A wire network of four cells at flux 1/6 per square

· 1 · ·
1 1 1 ·
1 1 2 3
· 1 4 ·

Equal digits mark the unit squares of one cell, and thin wires follow the cells' outlines. With f = 1/6 flux quanta per square, bound the lowest eigenvalue λ of (−i d/ds − a)², where a is the vector potential along a wire and junctions are Kirchhoff. In a superconductor, λ sets the Little–Parks shift of Tc.

Bounds are rounded outwards (lower ones down, upper ones up). Percentages come from the printed bounds.

From the picture's lower left corner, the junctions are at A(3, 2), B(2, 1), C(3, 1), D(2, 0). A ring of length P whose flux is δ from an integer costs at least (2πδ/P)². Share out each wire's kinetic energy among rings:

cells enclosed | wires | P | flux | level | share | share×level ≥
2 | AB AC BC | 4 | 1/6 | π²/144 | 1/2 | 0.0342
1, 2, 3 | AC′ AD BC BD | 16 | 3/2 | π²/256 | 1/2 | 0.0192
1, 2, 4 | AC AD CD | 14 | 3/2 | π²/196 | 1/2 | 0.0251
2, 3, 4 | AB AC′ BD CD | 8 | 1/2 | π²/64 | 1/2 | 0.0771

No wire's shares may exceed 1 in all, and each wire collects share×level from every ring through it. The phase θ is for later.

wire | cells beside it | ℓ | θ = 2πf∫x dy | share used | cost per probability
AB | 1, 2 | 2 | −2π/3 | 1 | 0.0342 + 0.0771 = 0.1113
AC | 2, 3 | 1 | −π | 1 | 0.0342 + 0.0251 = 0.0593
AC′ | 3 | 3 | −4π/3 | 1 | 0.0192 + 0.0771 = 0.0963
AD | 1 | 11 | π | 1 | 0.0192 + 0.0251 = 0.0443
BC | 2, 4 | 1 | 0 | 1 | 0.0342 + 0.0192 = 0.0534
BD | 1, 4 | 1 | −2π/3 | 1 | 0.0192 + 0.0771 = 0.0963
CD | 4 | 2 | −π | 1 | 0.0251 + 0.0771 = 0.1022

The cheapest wire bounds the whole, so λ ≥ 0.0443, set by AD. From above, London's trial state has constant modulus. If its phase winds (1, 0, 0, 0) times around the cells, its loop currents 2πj obey Kirchhoff's equations, with lengths as resistances and winding − flux as the source:

14j₁ − 2j₂ − j₄ = 1 − 7/6
−2j₁ + 4j₂ − j₃ − j₄ = −1/6
−j₂ + 4j₃ = −1/6
−j₁ − j₂ + 4j₄ = −1/6

Thus j ≈ (−0.03000, −0.09071, −0.06434, −0.07184), and Σj×(right side) ≈ 0.04282. Times 4π², over the total length 21, this gives λ ≤ 0.08050. The windings (2, 0, 0, 0) give the next-lowest value, 0.1206.

Solving on each wire gives an exact count. The levels below k² number Σ⌊kℓ/π⌋ plus the negative pivots of the Hermitian matrix with diagonal Σ cot kℓ and off-diagonals −Σexp(iθ)/sin kℓ.

Here every kℓ is below π, so only the pivots count.

k | pivots, A to D | count
0.2375 | 5.52, 9.34, 3.62, 0.012 | 0
0.2376 | 5.52, 9.34, 3.61, −0.00092 | 1

The count gives 0.056406 ≤ λ ≤ 0.056454. The rings reach 78% of that upper bound, and London's exceeds it by 43%.

The three methods at this and other fields:

flux f | rings' bound, best shares | λ | London's bound | windings
1/16 | 0.0230 | 0.0379 to 0.0380 | 0.0446 | (1, 0, 0, 0)
1/8 | 0.00898 | 0.0267 to 0.0268 | 0.0337 | (1, 0, 0, 0)
1/6 | 0.0474 | 0.056406 to 0.056454 | 0.0805 | (1, 0, 0, 0)
3/16 | 0.0469 | 0.0615 to 0.0616 | 0.108 | (2, 0, 0, 0)
1/4 | 0.0353 | 0.0550 to 0.0551 | 0.135 | (2, 0, 0, 0)
3/8 | 0.0283 | 0.0628 to 0.0629 | 0.265 | (2, 1, 0, 0)
1/2 | 0.0503 | 0.0644 to 0.0645 | 0.302 | (4, 0, 1, 1)